The 5pσ level of NeLi¹²⁺ at R = 1.5 bohr

An electron in ℝ³ has H = −½Δ − 10/r_A − 3/r_B in atomic units, with A and B fixed 1.5 apart. In ξ = (r_A+r_B)/1.5 and η = (r_B−r_A)/1.5, 5pσ has axial angular momentum m = 0, 3 nodes in ξ and one node in η. We enclose the 5pσ eigenvalue E.

Bounds are rounded outwards (lower ones down, upper ones up). Gaps and percentages come from the printed numbers, unless stated otherwise.

At R = 0 the level is the 5p state of charge 13, at −169/50. 4sσ and 5pσ never cross, so at large R they end at −25/8 (n = 4 on A) and −2 (n = 5 on A), 5pσ with parabolic numbers n₁ = 3, n₂ = 1.

With E = −(8/9)p², 2r_Ar_B(H−E) splits into
X = −∂(ξ²−1)∂ + p²(ξ²−1) − 19.5ξ on ξ > 1 and Y = −∂(1−η²)∂ + p²(1−η²) − 10.5η on |η| < 1.
Let α be X's fourth eigenvalue, and β Y's second. Both grow with p, and they cancel at the p of 5pσ. So any p and λ with α ≥ λ ≥ −β prove E ≥ −(8/9)p², and the reverse inequalities prove the reverse.

For a lower bound take p = 1.84 and λ = −3.3, and put ν = 19.5/2p = 975/184 and x = 3.68(ξ−1). Expand in Laguerre functions, f = e^(−x/2) Σ cₖLₖ(x). X is the diagonal 7.36(k+1/2) − ν(ν−1) − 19.5, plus D†D with D = x d/dx + x/2 − 791/184. D†D is a sum of squares that link neighbouring k. Dropping the squares that reach k ≥ 5 can only lower X + 3.3. It leaves a diagonal tail ≥ 1.50 and this form, exact in the proof and rounded here:
−35.30c₀² − 27.94c₁² − 20.58c₂² − 13.22c₃² − 5.860c₄² + (4.299c₀ + c₁)² + (3.299c₁ + 2c₂)² + (2.299c₂ + 3c₃)² + (1.299c₃ + 4c₄)².
Gaussian elimination, here and below on the exact form, gives the pivots −16.8 (c₀), −15.0 (c₁), −8.38 (c₂), 3.14 (c₃), 1.55 (c₄). Each negative one counts an eigenvalue under λ, and with 3 negative pivots, α ≥ −3.3.

On series Σ (2l+1)uₗPₗ(η) of Legendre polynomials, Y − 3.3 has the form Σ [(2l+1)(l²+l−13.8)uₗ² + 10.5(l+1)(uₗ−uₗ₊₁)² + 3.3856(l+1)(l+2)(uₗ−uₗ₊₂)²/(2l+3)]. Dropping the squares that reach l ≥ 5 leaves a tail ≥ 16.2 and this symmetric 5×5 band matrix:
l | diagonal | to l+1 | to l+2 | pivot
0 | −1.043 | −10.5 | −2.257 | −1.04
1 | 0.1627 | −21 | −4.063 | 106
2 | 21.56 | −31.5 | −5.804 | 26.4
3 | 64.96 | −42 | – | 27.4
4 | 103.6 | – | – | 15.1
With one negative pivot, β ≥ 3.3 and E ≥ −(8/9)(1.84)² ≥ −3.01.

For an upper bound keep every square, but set the coefficients with k ≥ 5 or l ≥ 5 to zero, which can only raise α and β. At p = 1.805, λ = −4 and ν = 1950/361, X + 4 gives
−35.67c₀² − 28.45c₁² − 21.23c₂² − 14.01c₃² − 6.786c₄² + (4.402c₀ + c₁)² + (3.402c₁ + 2c₂)² + (2.402c₂ + 3c₃)² + (1.402c₃ + 4c₄)² + (0.4017c₄)²,
with pivots −16.3 (c₀), −14.7 (c₁), −8.31 (c₂), 3.21 (c₃), −0.424 (c₄), so α < −4. Y − 4 gives Σ [(2l+1)(l²+l−14.5)uₗ² + 10.5(l+1)(uₗ−uₗ₊₁)² + 3.258025(l+1)(l+2)(uₗ−uₗ₊₂)²/(2l+3)]:
l | diagonal | to l+1 | to l+2 | pivot
0 | −1.828 | −10.5 | −2.172 | −1.83
1 | −2.090 | −21 | −3.910 | 58.2
2 | 17.76 | −31.5 | −5.585 | 19.1
3 | 67.15 | −42 | – | 13.0
4 | 158.5 | – | – | −46.2
With 2 negative pivots, β < 4 and E < −2.89.

Keeping N Laguerre and L Legendre terms, and tuning p, gives these bounds on E. The spreads are the distances between the two bounds on α, and on β, at the true p.
N | L | α spread | β spread | lower | upper | gap/(−E) | time
0 | 0 | – | – | −6.41 | none | – | 6 ms
5 | 3 | 0.02 | 4 | −3.20 | −2.71 | 17% | 7 ms
5 | 5 | 0.02 | 0.5 | −2.970 | −2.912 | 2.0% | 7 ms
5 | 7 | 0.02 | 0.003 | −2.9214 | −2.9188 | 0.089% | 8 ms
6 | 9 | 0.0003 | 4×10⁻⁶ | −2.920987 | −2.920954 | 0.0011% | 7 ms
8 | 9 | 1×10⁻⁶ | 4×10⁻⁶ | −2.92097996 | −2.92097948 | 1.6×10⁻⁵% | 8 ms
10 | 11 | 1×10⁻⁸ | 1×10⁻⁹ | −2.9209795768 | −2.9209795751 | 5.8×10⁻⁸% | 9 ms
The first row, with no squares, solves 14p + 9.75/p − 95.0625/p² = 28. With long cuts but one whole group of squares omitted, the bound is −4.33 without 10.5(1−η) (48% too low), −4.19 without D†D (43% too low) and −3.19 without p²(1−η²) (9.2% too low).

Uncertified, the eigenfunctions of X and Y for 5pσ have ⟨ξ⟩ = 2.544, ⟨ξ²⟩ = 9.082, ⟨η⟩ = 0.359 and ⟨η²⟩ = 0.303. So ⟨1/r_A⟩ = (4/3)(2.544 + 0.359)/(9.082 − 0.303) = 0.441, ⟨1/r_B⟩ = (4/3)(2.544 − 0.359)/(9.082 − 0.303) = 0.332. Their unrounded values give ⟨−½Δ⟩ = 2.48 and, by the virial theorem, dE/dR = 0.29.

Changing B's charge at R = 1.5, cuts that reach a gap of 0.01% before rounding give:
Z_B | p | N | L | E
0 | 1.5 | 6 | 8 | [−2.0001, −1.9999]
0.75 | 1.6 | 6 | 8 | [−2.2172, −2.2171]
1.5 | 1.7 | 6 | 8 | [−2.4428, −2.4427]
2.25 | 1.7 | 6 | 8 | [−2.6772, −2.6770]
3 | 1.8 | 6 | 8 | [−2.9210, −2.9209]
3.75 | 1.9 | 6 | 7 | [−3.1759, −3.1755]
4.5 | 2.0 | 6 | 7 | [−3.4431, −3.4428]